Ground-state energy in 16 dimensions of matter with the softened repulsion 1/(r² + 1)^(17/2)

Identical classical particles lie in 16 dimensions at mean density 1, with the pair energy v(r) = 1/(r² + 1)^(17/2). Bound e₀, the infimum of the energy per particle e over all periodic configurations, with any cell and any number of particles in it.

Bounds are rounded outwards (lower ones down, upper ones up). Gaps come from the printed bounds, and shares of the slack are rounded so that they add up.

The potential is a mixture of Gaussians, v = ∫ exp(−τr²) dμ with dμ = τ^(15/2) exp(−τ) dτ/Γ(17/2). Each is positive and has a positive transform, so it contributes at least the larger of 0 and [(π/τ)⁸ − 1]/2. So split v at τ = π into the narrow part s and the wide part w, with ŵ(k) = ∫₀^π (π/τ)⁸ exp(−π²k²/τ) dμ. Poisson summation gives
e = b + ½ Σ n s(r) + ½ Σ m ŵ(k),
where n is the mean number of partners at distance r, m ≥ 0 is the Bragg intensity at |k| > 0 (1 for each reciprocal vector of a lattice), and transforms use exp(−2πik·x). Both sums are nonnegative, as in Onsager's argument, so e₀ ≥ b = [ŵ(0) − w(0)]/2 ≈ (1.183733 − 0.0089281)/2, which rounds down to 0.5874024.

Crystals, with both sums taken over all shells and their tails bounded:
crystal | first two r (n) | ½ Σ n s | first two k (m) | ½ Σ m ŵ | e, at most
Barnes–Wall | 1.682 (4320), 2.06 (61440) | 0.003111 | 1.682 (4320), 2.06 (61440) | 0.002247 | 0.592761
D₁₆⁺ | 1.414 (480), 2 (61920) | 0.007764 | 1.414 (480), 2 (61920) | 0.004967 | 0.600134
D₁₆ | 1.354 (480), 1.915 (29152) | 0.014721 | 1.044 (32), 1.477 (480) | 0.013297 | 0.615421
D₁₆* | 1.044 (32), 1.477 (480) | 0.0264665 | 1.354 (480), 1.915 (29152) | 0.0090444 | 0.622914
ℤ¹⁶ | 1 (32), 1.414 (480) | 0.042835 | 1 (32), 1.414 (480) | 0.021035 | 0.651273

The sums can't both be small. For any radial Schwartz function g, Σ n g(r) − Σ m ĝ(k) = ĝ(0) − g(0), so g ≤ s and ĝ ≥ −ŵ give Cohn and Kumar's bound e₀ ≥ b + [ĝ(0) − g(0)]/2. One shell, the same in r and k, satisfies this identity for every cubic in x = πr² times e⁻ˣ if x² − 15x + 45 = 0 and n = m = eˣ/((1/4)x − 1). The larger root is x = 10.85, so r = 1.8588 and n = 30199. A cubic can thus gain at most (30199/2)(1.375×10⁻⁷ + 1.044×10⁻⁷), which rounds up to 0.00366. With x = πr² and y = πk², the transform takes x, x², x³ times e⁻ˣ to 8 − y, 72 − 18y + y², 720 − 270y + 30y² − y³ times e⁻ʸ. So
g = (−0.00248 + 0.000115x + 0.000285x² − (1.98×10⁻⁵)x³) e⁻ˣ has
ĝ = (0.004704 + 0.000101y − 0.000309y² + (1.98×10⁻⁵)y³) e⁻ʸ.
Interval arithmetic proves both inequalities for this pair, which gains 0.003592: e₀ ≥ 0.5909.

Optimized polynomials, verified in the same way. Gaps are relative to the correlation energy, 0.006409, by which the upper bound undercuts the 0.59917 of uncorrelated particles. The shells (uncertified) are the first with a weight over 0.001 in the relaxed optimum, the cheapest n, m ≥ 0 that obey Poisson's formula to that degree. No configuration need have them.
degree | r (n) | k (m) | lower bound | gap | seconds
3 | 1.859 (3.02×10⁴) | 1.859 (3.02×10⁴) | 0.59105 | 27% | 0.1
7 | 1.778 (1.29×10⁴), 2.38 (1.06×10⁶) | 1.778 (1.29×10⁴), 2.38 (1.06×10⁶) | 0.591873 | 14% | 0.2
11 | 1.753 (9825), 2.288 (4.75×10⁵) | 1.753 (9825), 2.288 (4.75×10⁵) | 0.592118 | 10% | 0.2
19 | 1.741 (8620), 2.243 (3.16×10⁵) | 1.741 (8620), 2.243 (3.16×10⁵) | 0.592226 | 8.3% | 0.3
31 | 1.739 (8439), 2.235 (292981) | 1.739 (8439), 2.235 (292977) | 0.592235 | 8.2% | 0.4
So 0.592235 ≤ e₀ ≤ 0.592761.

On the Barnes–Wall crystal, the slack n (s − g)/2 or m (ŵ + ĝ)/2 of the last g is shared as 16.8% at r = 1.682, 26.4% at r = 2.06, 7.1% at r = 2.378, 14.5% at k = 1.682, 24.9% at k = 2.06, 6.9% at k = 2.378 and 3.4% farther out.